Proving Temple's hypothesis for ¹Σ⁺ and ³Σ⁺ in two electrons on three charges 3/4 (line with spacings R and 2R, R = 4 bohr)

Two electrons move in the continuum around fixed point charges: X(1), X(2) and X(3) lie on a line in that order, with spacings R and 2R, where R = 4. In atomic units Ĥ = h₁ + h₂ + 1/r₁₂, with h = −∇²/2 − (3/4)/r_X(1) − (3/4)/r_X(2) − (3/4)/r_X(3). Energies omit the Coulomb energy among the centres, (9/16)/4 + (9/16)/8 + (9/16)/12 ≈ 0.258. The point group is C∞v, of whose rotations about the z axis only multiples of 45° are used to sort the states. In each of the sectors ¹Σ⁺ (totally symmetric) and ³Σ⁺, the levels are E₀ ≤ E₁ ≤ …, with each multiplet counted once. How much repulsion must a bound on E₁ keep for Temple's inequality to bound E₀?

Bounds are rounded outwards (lower ones and ρ down, upper ones up). Gaps and widths come from the printed numbers, and the gaps are rounded up.

For a normalized ψ of K symmetrized correlated Gaussians, λ = ⟨Ĥ⟩ is an upper bound and r = (Ĥ − λ)ψ is the residual. If λ < ρ ≤ E₁, then (Ĥ − E₀)(Ĥ − ρ) ≥ 0, which gives Temple's E₀ ≥ λ − ‖r‖²/(ρ − λ). Even with half its kinetic energy, h is certified to stay above −0.99. So with T the electrons' kinetic energy and any s > 0, Ĥ + c ≥ (T + s)/2 for c = 1.98 + s/2. Dividing the product by Ĥ + c discounts the residual's short wavelengths, and gives the weighted bound E₀ ≥ λ − μ(ρ + c)/(ρ − λ) for a certified μ ≥ 2⟨r|(T + s)⁻¹|r⟩. Both norms are rounded up far enough to cover the rounding of λ.

The states of h below −0.122 are counted by the eigenvalues above 1 of its Birman–Schwinger kernel. Expanding that in 1518 Sturmians, with a bound on the rest, shows that eigenvalue number 27 is at most 0.993, so there are only 26: 10×σ + 5×π + 2×δ + φ. Gaussian orbitals |i⟩ approximate those, and 4×σ + 3×π more allow for correlation. Bounds on their residuals prove h ≥ Σ eᵢ|i⟩⟨i| − 0.122(1 − P), where P projects on all 36. These are the main ones used below, with their radius about the centre of charge, their mean inverse distance from each kind of centre (which shows where they sit) and their e:

orbital | √⟨r²⟩ | ⟨1/r_X(1)⟩ | ⟨1/r_X(2)⟩ | ⟨1/r_X(3)⟩ | e
1σ | 3.83 | 0.45 | 0.59 | 0.11 | −0.5925
2σ | 4.81 | 0.58 | 0.46 | 0.11 | −0.4753
3σ | 6.80 | 0.10 | 0.14 | 0.73 | −0.4398
4σ | 5.5 | 0.16 | 0.26 | 0.21 | −0.2713
6σ | 9.1 | 0.22 | 0.18 | 0.09 | −0.2038

Without repulsion a configuration has its bare energy, the sum of its e. A state with an electron outside P is only known to lie above −0.5925 − 0.122 = −0.7145, a ceiling on every bound from these orbitals. Bazley's projection restores part of the repulsion: by Cauchy–Schwarz, 1/r₁₂ is at least the operator that is (Q r₁₂ Q)⁻¹ on a set Q of configurations and 0 elsewhere, so that replacement lowers every level. A bound is set either by an eigenvalue of the matrix inside Q or by something left outside. Q starts from the lowest two configurations. Each later step adds the lowest one outside if that holds the bound down, and otherwise the one that gains most at that step. The first few give a certificate: with their bare energies D on a diagonal and a rounded matrix M ≥ Q r₁₂ Q, completing squares in D + M⁻¹ − x leaves as many negative ones as there are eigenvalues below x. That is done with the exact M⁻¹ and shown rounded, without terms under 0.0005, and rounding M and x can leave it a little below the table's row for the same configurations. The conclusions use each table's last row, and not these short certificates. Each table also shows how far below λ the two bounds on E₀ fall with that ρ, rounded up.

¹Σ⁺ has 14·15/2 (σ⊗σ) + 8·9/2 (π⊗π) + 2·3/2 (δ⊗δ) + 1·2/2 (φ⊗φ) = 145 configurations. With K = 256 (25 s), λ = −0.9253514, ‖r‖² = 0.00293, s = 0.5, c = 2.23 and μ = 7.24×10⁻⁷.

added to Q | its bare energy | ρ set by | ρ | ρ − λ | Temple gap | weighted gap
nothing |  | 1σ 2σ | −1.068 | −0.1426486 | no bound | no bound
(1σ)² | −0.5925 − 0.5925 = −1.1850 | 1σ 3σ | −1.033 | −0.1076486 | no bound | no bound
1σ 2σ | −0.5925 − 0.4753 = −1.0678 | (2σ)² | −0.951 | −0.0256486 | no bound | no bound
1σ 3σ | −0.5925 − 0.4398 = −1.0323 | Q's matrix | −0.930 | −0.0046486 | no bound | no bound
(2σ)² | −0.4753 − 0.4753 = −0.9506 | 2σ 3σ | −0.916 | 0.0093514 | 0.314 | 0.0001018
2σ 3σ | −0.4753 − 0.4398 = −0.9151 | Q's matrix | −0.889 | 0.0363514 | 0.0807 | 0.0000268
1σ 4σ | −0.5925 − 0.2713 = −0.8638 | Q's matrix | −0.888 | 0.0373514 | 0.0785 | 0.0000261
all 145 |  | Q's matrix | −0.881 | 0.0443514 | 0.0661 | 0.0000221

In this order it takes four configurations to lift ρ above λ. For the first four, with x = −0.891:

rows of M | rows of M⁻¹, to four decimals | diagonal of D + M⁻¹ − x
3.31  −0.20  −0.23  −0.93 | 0.3233  0.0173  0.0064  0.0701 | 0.0293
−0.20  2.93  −0.89  0.28 | 0.0173  0.3553  0.0348  −0.0234 | 0.1785
−0.23  −0.89  9.49  0.42 | 0.0064  0.0348  0.1093  −0.0119 | −0.0320
−0.93  0.28  0.42  4.18 | 0.0701  −0.0234  −0.0119  0.2576 | 0.1980

The quadratic form is about 0.198(v₄ + 0.354v₁ − 0.118v₂ − 0.060v₃)² + 0.176(v₂ + 0.146v₁ + 0.190v₃)² − 0.0390(v₃ − 0.146v₁)² + 0.0016v₁². Outside Q nothing is below 2σ 3σ at −0.9151, so E₁ ≥ −0.9151.

³Σ⁺ has 14·13/2 (σ⊗σ) + 8·7/2 (π⊗π) + 2·1/2 (δ⊗δ) = 120 configurations. With K = 256 (24 s), λ = −0.92509762, ‖r‖² = 0.00212, s = 0.5, c = 2.23 and μ = 4.14×10⁻⁷.

added to Q | its bare energy | ρ set by | ρ | ρ − λ | Temple gap | weighted gap
nothing |  | 1σ 3σ | −1.033 | −0.10790238 | no bound | no bound
1σ 2σ | −0.5925 − 0.4753 = −1.0678 | 2σ 3σ | −0.916 | 0.00909762 | 0.234 | 0.00005980
1σ 3σ | −0.5925 − 0.4398 = −1.0323 | 2σ 3σ | −0.916 | 0.00909762 | 0.234 | 0.00005980
2σ 3σ | −0.4753 − 0.4398 = −0.9151 | 1σ 4σ | −0.864 | 0.06109762 | 0.0347 | 0.00000926
1σ 4σ | −0.5925 − 0.2713 = −0.8638 | Q's matrix | −0.853 | 0.07209762 | 0.0295 | 0.00000791
2σ 4σ | −0.4753 − 0.2713 = −0.7466 | Q's matrix | −0.852 | 0.07309762 | 0.0291 | 0.00000781
2σ 6σ | −0.4753 − 0.2038 = −0.6791 | Q's matrix | −0.851 | 0.07409762 | 0.0287 | 0.00000771
all 120 |  | Q's matrix | −0.845 | 0.08009762 | 0.0265 | 0.00000716

In this order it takes one configuration to lift ρ above λ. For the first three, with x = −0.854:

rows of M | rows of M⁻¹, to four decimals | diagonal of D + M⁻¹ − x
4.78  −0.69  0.41 | 0.2118  0.0142  −0.0059 | −0.0020
−0.69  9.52  −1.77 | 0.0142  0.1094  0.0181 | −0.0689
0.41  −1.77  10.37 | −0.0059  0.0181  0.0998 | 0.0387

The quadratic form is about −0.0689(v₂ − 0.207v₁ − 0.263v₃)² + 0.0434(v₃ − 0.051v₁)² + 0.0008v₁². Outside Q nothing is below 1σ 4σ at −0.8638, so E₁ ≥ −0.8638.

Below, E₀ is enclosed by λ and the smallest gap. Separate Ritz calculations bound E₁ from above. The width of E₀'s enclosure is given relative to the ionization energy (the ion's ground energy, from a separate trial function, less this level's upper bound: −0.591 + 0.925 = 0.334 for ¹Σ⁺, −0.591 + 0.925 = 0.334 for ³Σ⁺).

sector | leading configurations of E₀ → E₁ (uncertified) | E₀ | width | E₁ | E₁ − E₀
¹Σ⁺ | 1σ 3σ (93%) → (1σ)² (75%) | [−0.9253735, −0.9253514] | 0.0066% | [−0.881, −0.873] | [0.044, 0.053]
³Σ⁺ | 1σ 3σ (92%) → 1σ 2σ (89%) | [−0.92510478, −0.92509762] | 0.0021% | [−0.845, −0.839] | [0.080, 0.087]

The lowest triplet is ³Σ⁺, as the same methods give ³Π ≥ −0.7151 and at least −0.7145 in every other sector.